Hydrogen in a hard sphere with an axial octupole and a magnetic field

In atomic units and without spin, H = ½(p + A)² − 1/r + 0.01(2z³ − 3x²z − 3y²z), with A = 0.45(−y, x, 0), in the continuum ball r < 4, with ψ = 0 at its wall. Enclose E, the lowest level with L_z = 0. Levels are counted within that sector.

Bounds are rounded outwards (lower ones and floors down, upper ones up). Gaps come from the printed numbers.

Split off U = 0.01(2z³ − 3x²z − 3y²z) + 0.10125(x² + y²), which is at least −1.28 in the ball. The rest, including 0.45L_z, separates, and local energies bound its first levels:
level | orbital | at least | with U = −1.28
1 | 1s | −0.4833 | −1.7633
2 | 2p | 0.1435 | −1.1365
3 | 2s | 0.4202 | −0.8598
4 | 3d | 0.6213 | −0.6587
5 | 4f | 1.1430 | −0.1370
6 | 3p | 1.2615 | −0.0185
7 | 5g | 1.7299 | 0.4499
8 | 3s | 1.8727 | 0.5927
9 | 4d | 2.0684 | 0.7884

Try f = (4 − r)Y(0, 0), where Y(ℓ, m) are normalized spherical harmonics with Condon–Shortley signs.
  (2z³ − 3x²z − 3y²z)Y(0, 0) = r³[(2√7/7)Y(3, 0)], and ⟨r³⟩ = 80/7.
  (x² + y²)Y(0, 0) = r²[(2/3)Y(0, 0) − (2√5/15)Y(2, 0)], and ⟨r²⟩ = 32/7.
With ⟨½p²⟩ = 5/16 and ⟨1/r⟩ = 5/8, E ≤ 0.3125 − 0.625 + 54/175 ≤ −0.0039, and the variance is 0.3867. Temple's bound E ≥ ⟨H⟩ − variance/(ρ − ⟨H⟩) needs a floor ρ under level 2 but above ⟨H⟩, and −1.1365 is too low.

To raise it, replace U by sU − 1.28(1 − s), so that every level rises with s. A floor ρ for one level then stays valid at larger s. There, each negative root of (H − ρ)v = μ(H − ρ)²v in a basis gives a floor ρ + 1/μ for one of the levels below (Lehmann). With 105 polynomials, and each s chosen beforehand from their Ritz values:
s | floor used | new floors, from level 1 | seconds, given the matrices
0.1 | 0.7884 for level 9 | −1.6203, −0.9882, −0.6958, −0.4978, 0.0264, 0.1333, 0.6186, 0.7567 | 0.006
0.15 | 0.7567 for level 8 | −1.5491, −0.9145, −0.6154, −0.4165, 0.1064, 0.2105, 0.7027 | 0.005
0.4 | 0.7027 for level 7 | −1.1949, −0.5510, −0.2279, −0.0030, 0.4866, 0.6119 | 0.005
0.45 | 0.6119 for level 6 | −1.1244, −0.4793, −0.1529, 0.0807, 0.5594 | 0.005
0.7 | 0.5594 for level 5 | −0.7736, −0.1259, 0.2128, 0.5015 | 0.004
0.85 | 0.5015 for level 4 | −0.5642, 0.0817, 0.4271 | 0.004
1 | 0.4271 for level 3 | −0.3555, 0.2858 | 0.004
With ρ = 0.2858 as the floor for level 2, the single function f gives E ≥ −0.00393 − 0.3867/0.2897 ≥ −1.4. Three orthogonal functions, each normalized, do better:
function | row of H | row of H² | coefficient
(4 − r)Y(0, 0) | −0.004, 0.535, −0.167 | 0.3868, 0.4502, −0.2679 | 10
(4 − r)(r − 2)Y(0, 0) | 0.535, 0.798, −0.176 | 0.4502, 1.9784, −0.5722 | −3
r²(4 − r)Y(2, 0) | −0.167, −0.176, 1.143 | −0.2679, −0.5722, 2.2504 | 1
That mixture has ⟨H⟩ ≈ −26.459/110 ≈ −0.241, ⟨H²⟩ ≈ 29.7992/110 ≈ 0.2709 and variance 0.213, so −0.65 ≤ E ≤ −0.24.

Lehmann's lower bound is Temple's for the best mixture. Here it and Ritz's upper bound use polynomials in r, x, y and z that vanish at the wall, and Δ ≈ 0.641 is the distance to level 2.
degree | functions | Lehmann from 0.2858 | Ritz | gap/Δ | seconds, given the matrices
1 | 1 | −1.4 | 0.0 | 2.2 | 0.003
2 | 3 | −0.65 | −0.27 | 0.59 | 0.003
3 | 6 | −0.432 | −0.346 | 0.13 | 0.003
4 | 10 | −0.3604 | −0.3546 | 0.0090 | 0.003
5 | 15 | −0.35580 | −0.35536 | 6.9e-4 | 0.004
7 | 28 | −0.355492 | −0.355478 | 2.2e-5 | 0.004
9 | 45 | −0.35548371 | −0.35548307 | 1.0e-6 | 0.005
The first floor, −1.1365, is below E itself.

The best function has ⟨2z³ − 3x²z − 3y²z⟩ ≈ −0.327 (f has 0) and ⟨x² + y²⟩ ≈ 1.11 (f has 3.05), and its largest weights are 0.9947 on Y(0, 0), 0.0041 on Y(2, 0), 8.4e-4 on Y(3, 0), 2.5e-4 on Y(1, 0) and 4.5e-5 on Y(4, 0) (uncertified).

Scaling the applied fields:
factor | steps in s | level 2's floor before | after | lower | upper
0.1 | 1 | 0.0155 | 0.1453 | −0.481759 | −0.481758
0.3 | 2 | −0.2405 | 0.1593 | −0.469921 | −0.469920
0.7 | 4 | −0.7525 | 0.1747 | −0.415699 | −0.415698
1 | 7 | −1.1365 | 0.2858 | −0.355484 | −0.355483
1.3 | 7 | −1.5205 | 0.3492 | −0.284512 | −0.284511